The valence population of Se in BeSe from energy bounds alone

BeSe has a bond of 1.87 Å, with z pointing from Be to Se. Ĥ is the Coulomb Hamiltonian of 8 electrons (30 more are frozen) in 8 orbitals: 8σ² 9σ² 4π⁴ of Hartree–Fock (RHF) in cc-pVTZ, and the 4 virtual combinations closest to the ANO-RCC-MB space. Its rounded integrals define a finite-basis problem, not the continuum one. Energies are in mEh, with totals counted from E(RHF) = −2414.491 Eh. The Fock levels are 8σ −826 (76% on Se), 9σ −403 (79% on Se), 4π −321 (79% on Se), 10σ −38 (93% on Be), 5π 118 (79% on Be) and 11σ 417 (62% on Be). Percentages are uncertified weights of orbitals on atoms and, below, of vectors in excitations i → a of the RHF determinant (only the largest are listed).

ψ is the lowest of 492 ¹A₁ states (in C₂v), and A is the valence population of Se, the number of electrons in its atomic orbitals. Operators are projected on these states. Atomic orbitals are the valence ANO-RCC-MB functions, projected on the active orbitals and Löwdin-orthogonalized. Enclose ⟨A⟩ in ψ from the concavity of the lowest energy of Ĥ + λA, using a sharp floor under the second level and these trial states, found anew at each λ in fixed orbitals: Ritz vectors in the Hartree–Fock determinant's Krylov spaces. Bounds are rounded outwards. Widths are taken from the printed bounds; other table entries, intermediate steps and diagnostics use unrounded values.

As exceptions, the worked example's bounds on ⟨A⟩, its δ, each λ* and ratios quoted in the text come from the printed numbers. The Ritz bound U is rounded up, and Temple's L down.

Shell by shell, RHF gives 2×0.7550 (8σ) + 2×0.7908 (9σ) + 4×0.7936 (4π) ≈ 6.266. A's spectrum lies between A₋ = 0 and A₊ = 8. With ψ as a trial state, the lowest ¹A₁ level of Ĥ + λ(A − 6.27) obeys E₀(λ) ≤ E₀(0) + λ(⟨A⟩ − 6.27). So ⟨A⟩ is enclosed by a Ritz bound U ≥ E₀(0) and Temple's L = E − σ²/(β − E) ≤ E₀(±λ), where E and σ are a trial state's mean energy and spread. β is the second level (at λ = 0, 79% 9σ → 10σ) rounded down, and is proved by an untimed Cholesky factorization after lifting the lowest state. λ is in mEh.

Krylov 6 (6 functions) has U = −52.88. At λ = 100, L = −84.315 − 42.056²/(24 + 84.315) ≈ −100.65, so ⟨A⟩ ≥ 6.27 + (−100.65 + 52.88)/100 ≈ 5.79. At λ = −50, L = −49.203 − 26.772²/(84 + 49.203) ≈ −54.59, so ⟨A⟩ ≤ 6.27 + (−52.88 + 54.59)/50 ≈ 6.31.
λ | E | σ | β | L | ⟨A⟩
−200 | −82.89 | 34.0 | 94 | −89.42 | ≤ 6.46
−100 | −53.28 | 22.2 | 92 | −56.69 | ≤ 6.31
−50 | −49.20 | 26.8 | 84 | −54.59 | ≤ 6.31
−20 | −50.46 | 30.6 | 77 | −57.82 | ≤ 6.52
−10 | −51.51 | 31.9 | 74 | −59.60 | ≤ 6.95
0 | −52.88 | 33.0 | 71 | −61.68 | –
20 | −56.59 | 35.1 | 63 | −66.91 | ≥ 5.56
50 | −64.57 | 37.8 | 51 | −76.94 | ≥ 5.78
100 | −84.31 | 42.1 | 24 | −100.65 | ≥ 5.79
200 | −148.33 | 55.2 | −51 | −179.59 | ≥ 5.63

Summed over excited states, the uncertified curvature −E₀″(0) is χ = 2×0.501²/288 (61% 4π → 5π) + 2×0.327²/594 (69% 9σ → 11σ) + 2×0.280²/917 (28% 8σ → 11σ) + 2×0.276²/955 (25% 8σ → 11σ) + … ≈ 0.00319. If the uncertainty δ = U − L(0) = 8.80 and χ stayed constant, ±λ would give a width of 2δ/λ + χλ, which is least, 0.47, at λ* = √(17.60/0.00319) ≈ 74. Of the actual 0.52, rounding aside, about 47% comes from curvature, 47% from the errors of L and the rest from the error of U. Upper bounds E cannot replace L: doing so at λ = ±2 would claim [6.1135, 6.1199], and miss the true 6.1102.

For each trial space, trying round λ in a range set by λ*, the excitation gap and A's spread, and with the width in units of 0.156, the distance from RHF's 6.266 to the uncertified true 6.110:
trial | dimension | ms each | δ | λ* | best λ tried | lower | upper | width
RHF | 1 | <0.1 | 610 | 620 | 50, −200 | A₋ | A₊ | 51
Krylov 2 | 2 | 0.4 | 120 | 270 | 100, −200 | 3.9 | 7.3 | 22
Krylov 4 | 4 | 0.7 | 26 | 130 | ±100 | 5.46 | 6.45 | 6.3
Krylov 6 | 6 | 1 | 8.8 | 74 | 100, −50 | 5.79 | 6.31 | 3.3
Krylov 8 | 8 | 1 | 2.8 | 42 | ±50 | 5.95 | 6.23 | 1.8
Krylov 12 | 12 | 2 | 0.27 | 13 | ±10 | 6.066 | 6.153 | 0.56
Krylov 16 | 16 | 3 | 0.052 | 5.7 | ±5 | 6.091 | 6.129 | 0.24

From Krylov 6 to Krylov 16, δ shrinks 170-fold and the width 14-fold. The RHF value, 6.2663, is first excluded by Krylov 8, and Krylov 16 proves that correlation in this space lowers ⟨A⟩ by 0.137 to 0.176. The net charge on Se, 6 − ⟨A⟩, lies in [−0.129, −0.091]. Of the uncertified shift, −0.156, changes of occupation (chiefly 9σ −0.065, 4π −0.100, 10σ +0.050, 5π +0.103 and 11σ +0.017) supply −0.103. The other −0.053 is off-diagonal, A_pq times the density matrix, with its largest terms from 4π–5π (4×0.405×(−0.0339) ≈ −0.055), 9σ–10σ (2×0.235×(−0.0919) ≈ −0.043) and 9σ–11σ (2×0.272×0.0383 ≈ 0.021).

Varying Be–Se, with new orbitals but λ kept near its best value above, Krylov 16 gives:
Be–Se | RHF value | β − U | δ | λ | lower | upper
1.60 Å | 6.14 | 137 | 0.0074 | ±2 | 6.012 | 6.026
1.87 Å | 6.27 | 125 | 0.052 | ±5 | 6.091 | 6.129
2.20 Å | 6.37 | 107 | 0.011 | ±2 | 6.180 | 6.198
2.50 Å | 6.36 | 91 | 0.50 | ±20 | 6.17 | 6.28
3.00 Å | 6.23 | 38 | 1.3 | ±20 | 6.06 | 6.25

So ⟨A⟩ rises at each step up to 2.20 Å.